Bounds on the magnetization curve of the spin-1/2 Heisenberg antiferromagnet on the simplex-decorated CdSO₄ net, J = (1, 1, 2/3, 2/3, 1/3)

Spins 1/2 sit on the infinite CdSO₄ net with every site replaced by a fully connected group of sites, one for each of its bonds. Its 3D cell has eight sites (A1 to A4, B1 to B4), and A2(1,0,0) is A2 shifted by (1,0,0) cells. Each cell's 16 bonds form five symmetry classes:
class 1, J₁ = 1: A1–B1, A1–B2, A2–B1, A2–B2, A3–B3, A3–B4, A4–B3, A4–B4 (making squares)
class 2, J₂ = 1: A1–A2, A3–A4 (making dimers)
class 3, J₃ = 2/3: B1–B2, B3–B4 (making dimers)
class 4, J₄ = 2/3: A1–A2(1,0,0), A3–A4(0,−1,0) (making dimers)
class 5, J₅ = 1/3: B1–B3, B2–B4(0,0,1) (making dimers)
H = Σ J Sᵢ·Sⱼ − h Σ Sᶻᵢ counts each bond once, with ħ = 1. Bound the ground-state energy per site e at every h ≥ 0, and the field h* at which all spins become polarized.

Decimal bounds and ranges are rounded outwards (lower ends down, upper ends up). Gaps and the trial energy's size come from the rounded bounds.

Let c₁, c₂, c₃, c₄, c₅ be the mean of ⟨S·S⟩ over each class, and m that of ⟨Sᶻ⟩, which by site letter is m = (1/2)m(A) + (1/2)m(B). Then e = c₁ + (1/4)c₂ + (1/6)c₃ + (1/6)c₄ + (1/12)c₅ − hm. A piece with total spin T has Tᶻ ≤ T, so any rising line under its levels, plotted against T, is an operator inequality in Tᶻ. Averaged over the piece's symmetry copies, it holds for these means in any state. S₁, S₂, … are a piece's spins as listed, and a sum of spins shares its letter with its quantum number.

The bond A1–B1 has levels −3/4, 1/4 at T = 0, 1, so c₁ ≥ max[−3/4, m(A) + m(B) − 3/4].
The bond A1–A2 likewise gives c₂ ≥ max[−3/4, 2m(A) − 3/4].
The bond B1–B2 likewise gives c₃ ≥ max[−3/4, 2m(B) − 3/4].
The bond A1–A2(1,0,0) likewise gives c₄ ≥ max[−3/4, 2m(A) − 3/4].
The bond B1–B3 likewise gives c₅ ≥ max[−3/4, 2m(B) − 3/4].
(a) On the tetrahedron {A1, A2, B1, B2}, T = S₁+S₂+S₃+S₄ gives S₁·S₂ + S₁·S₃ + S₁·S₄ + S₂·S₃ + S₂·S₄ + S₃·S₄ = (1/2)T(T+1) − 3/2. Its lowest level for each T is −3/2, −1/2, 3/2 at T = 0, 1, 2, and Tᶻ averages to 2m(A) + 2m(B). So
  4c₁ + c₂ + c₃ ≥ max[−3/2, 2m(A) + 2m(B) − 3/2, 4m(A) + 4m(B) − 5/2].
(b) On the 5-site piece {A1, A2(1,0,0), A2, B1, B2}, K = S₄+S₅, L = S₃+K, M = S₂+L and T = S₁+M give 3S₁·M + S₃·K = (3/2)T(T+1) − (3/2)M(M+1) + (1/2)L(L+1) − (1/2)K(K+1) − 3/2. Its lowest level for each T is −4, −4, 7/2 at T = 1/2, 3/2, 5/2, and Tᶻ averages to 3m(A) + 2m(B). So
  8c₁ + 3c₂ + 3c₄ ≥ max[−4, (45/2)m(A) + 15m(B) − 61/4].

Minimizing e under these, with c₁ ≤ 1/4, c₂ ≤ 1/4, c₃ ≤ 1/4, c₄ ≤ 1/4, c₅ ≤ 1/4, |m(A)| ≤ 1/2 and |m(B)| ≤ 1/2, gives a broken line:
h | optimal c₁, c₂, c₃, c₄, c₅ | optimal m(A), m(B) | e ≥
0 to 5/6 | −5/16, 1/4, −1/2, −3/4, −3/4 | 0, 0 | −25/48
5/6 to 10/9 | −17/40, 1/4, 1/4, −9/20, −3/4 | 3/20, 0 | −11/24 − (3/40)h
10/9 to 4/3 | −5/16, 1/4, 1/4, −3/4, 0 | 0, 3/8 | −1/3 − (3/16)h
4/3 to 8/3 | −1/8, −1/4, 1/4, −3/4, 1/4 | 0, 1/2 | −1/4 − (1/4)h
above 8/3 | 1/4, 1/4, 1/4, 1/4, 1/4 | 1/2, 1/2 | 5/12 − (1/2)h
As e is concave in h, and its slope is at least −1/2, only the corners need proof, each by a positive combination of the inequalities:
  h = 0: e = (1/24)(−c₂) + (1/24)c₄ + (1/12)c₅ + (1/6)(4c₁ + c₂ + c₃) + (1/24)(8c₁ + 3c₂ + 3c₄) ≥ −1/96 − 1/32 − 1/16 − 1/4 − 1/6 = −25/48
  h = 5/6: e = (1/24)(−c₂) + (1/24)(c₄ − 2m(A)) + (1/24)c₅ + (1/24)(c₅ − 2m(B)) + (1/6)(4c₁ + c₂ + c₃ − 2m(A) − 2m(B)) + (1/24)(8c₁ + 3c₂ + 3c₄) ≥ −1/96 − 1/32 − 1/32 − 1/32 − 1/4 − 1/6 = −25/48
  h = 10/9: e = (1/36)(−c₂) + (1/36)(−c₃) + (1/12)(c₄ − 2m(A)) + (1/12)(c₅ − 2m(B)) + (7/36)(4c₁ + c₂ + c₃ − 2m(A) − 2m(B)) + (1/36)(8c₁ + 3c₂ + 3c₄) ≥ −1/144 − 1/144 − 1/16 − 1/16 − 7/24 − 1/9 = −13/24
  h = 4/3: e = (1/12)(−c₃) + (1/12)c₄ + (1/12)(c₄ − 2m(A)) + (1/12)(c₅ − 2m(B)) + (1/4)(4c₁ + c₂ + c₃ − 2m(A) − 2m(B)) ≥ −1/48 − 1/16 − 1/16 − 1/16 − 3/8 = −7/12
  h = 8/3: e = (1/6)(−m(B)) + (1/12)(−c₃) + (1/6)(c₄ − 2m(A)) + (1/12)(c₅ − 2m(B)) + (1/4)(4c₁ + c₂ + c₃ − 4m(A) − 4m(B)) ≥ −1/12 − 1/48 − 1/8 − 1/16 − 5/8 = −11/12

Trial states give upper bounds. In the cone state the spins have azimuth 0° at A1, 0° at A2, 180° at A3, 180° at A4, 180° at B1, 180° at B2, 0° at B3, 0° at B4, advancing by 180°, 180° and 0° per cell along the axes, and one polar angle θ. So e ≤ −(5/24) sin²θ + (5/12) cos²θ − (1/2)h cos θ, which is least at cos θ = (2/5)h, up to 1.
State 1 has each class-2 bond at its lowest level with T = Tᶻ = 0, and the other spins up: c₁ = 0, c₂ = −3/4, c₃ = 1/4, c₄ = 0, c₅ = 1/4 and m = 1/4, so e ≤ −1/8 − (1/4)h.
State 2 has all spins up: c₁ = 1/4, c₂ = 1/4, c₃ = 1/4, c₄ = 1/4, c₅ = 1/4 and m = 1/2, so e ≤ 5/12 − (1/2)h.

The pieces are added one at a time below. Gaps are relative to 0.208, the size of the trial energy at h = 0. The last column is what the inequalities allow once e is at most the trial energy, before that is rounded.
h | e ≥ from bonds | with (a) | with (b) | e ≤ | gap | m over its saturated value
0 | −1.250 | −0.584 | −0.521 | −0.208 (cone) | 150% | ≤ 0.54
0.5 | −1.250 | −0.584 | −0.521 | −0.250 (state 1) | 130% | ≤ 0.62
1 | −1.250 | −0.584 | −0.534 | −0.375 (state 1) | 76% | ≤ 0.65
1.5 | −1.250 | −0.625 | −0.625 | −0.500 (state 1) | 60% | ≤ 0.72
2 | −1.250 | −0.750 | −0.750 | −0.625 (state 1) | 60% | 0.18 to 0.88
2.5 | −1.250 | −0.875 | −0.875 | −0.833 (state 2) | 20% | 0.42 to 1.00

Above h = 8/3 the lower bound equals the polarized state's energy, so h* ≤ 8/3 < 2.667. The cone is lower than that state up to h = 5/2. Small tilts εu, with u = 0, 0, −1, 1, 0, 0, 0, 0 on A1, A2, A3, A4, B1, B2, B3, B4, do better. As Σ(uᵢ − uⱼ)² is 4, 4, 0, 4 and 0 by class, they change a cell's energy by ε²/2 times hΣSᵢuᵢ² − ΣJSᵢSⱼ(uᵢ − uⱼ)² = h − 8/3, which is negative for h < 8/3. So h* = 8/3 exactly.